A particle in a convex pentagon

The vertices are A(0, 0), B(5, 1), C(5, 4), D(1, 3) and E(0, 2). Bound the lowest eigenvalue λ of the continuum −∇² with hard walls.

Bounds are rounded outwards (lower ones down, upper ones up), and mean energies are rounded up. Gaps and errors come from the printed bounds.

Each side has a linear function d that vanishes on it, and a point's distance from it is d/|∇d|.

side | function | length | value at (3, 2) | length/distance
AB | d₁ = 5y − x | √26 | 7 | 26/7
BC | d₂ = 5 − x | 3 | 2 | 3/2
CD | d₃ = x + 11 − 4y | √17 | 6 | 17/6
DE | d₄ = x + 2 − y | √2 | 3 | 2/3
EA | d₅ = x | 2 | 3 | 2/3

The area is S = 14, the perimeter P = 15.636, and the last column adds up to Q = 9.3810. As 4d₁ + d₂ + 5d₃ = 60, the inradius is R ≤ 60/(4√26 + 1 + 5√17) ≤ 1.429. With j = 2.4048255… the first zero of J₀, the classical inequalities for convex regions give:

name | inequality | bound
Hersch | λ ≥ (π/2R)² | 1.208
Makai | λ ≥ (πP/4S)² | 0.7694
Faber–Krahn | λ ≥ πj²/S | 1.297
Pólya–Szegő | λ ≤ j²Q/2S | 1.938
Pólya | λ ≤ (πP/2S)² | 3.078

Next, |∇ψ|² = (1/10)(∂xψ − 3∂yψ)² + (1/10)(3∂xψ + ∂yψ)². The longest chords in these directions are (12/13)×(1, −3) (between B and (53/13, 49/13)) and (5/3)×(3, 1) (between E and (5, 11/3)). On a chord t×v, the squared derivative along v costs at least π²/t², so λ ≥ π²(169/1440 + 9/250) ≥ 1.513.

Barta's bound is the infimum of −∇²φ/φ for a positive φ. With φ = d₁^0.9 d₂^0.7 d₃^0.9 d₅^0.9 that ratio is

2.34/d₁² + 0.21/d₂² + 1.53/d₃² + 0.09/d₅² − 1.26/(d₁d₂) + 34.02/(d₁d₃) + 1.62/(d₁d₅) + 1.26/(d₂d₃) + 1.26/(d₂d₅) − 1.62/(d₃d₅).

Exact Bernstein coefficients on 10 triangles show it to be at least 1.15. At (2.5, 2), where d = (7.5, 2.5, 5.5, 2.5, 2.5), it is 1.160. This bound is below Faber–Krahn's.

Crouzeix–Raviart elements prove λ₂ ≥ 2.84, so Temple's bound is mean − variance/(2.84 − mean). The trial states are d₁d₂d₃d₄d₅ times a polynomial. The mean energy and variance below belong to the polynomial that is best for Temple, and Rayleigh's upper bound has its own.

degree | terms | mean | variance | Temple | Rayleigh | gap/Rayleigh | time
0 | 1 | 1.941 | 1.84 | no bound | 1.941 | – | 5 ms
1 | 3 | 1.789 | 0.730 | 1.094 | 1.766 | 38% | 6 ms
2 | 6 | 1.764 | 0.419 | 1.374 | 1.696 | 19% | 7 ms
4 | 15 | 1.954 | 0.323 | 1.589 | 1.672 | 5.0% | 10 ms
6 | 28 | 1.973 | 0.301 | 1.625 | 1.666 | 2.5% | 20 ms
8 | 45 | 1.978 | 0.2933 | 1.637 | 1.6642 | 1.6% | 30 ms

Lehmann–Goerisch with 616 quintic finite-element functions gives 1.662948 ≤ λ ≤ 1.662949. Measured from the latter, Temple's error at degree 8 is about 21 times Rayleigh's. At D, with 149.0°, ψ grows as r^1.21, but these polynomials as r².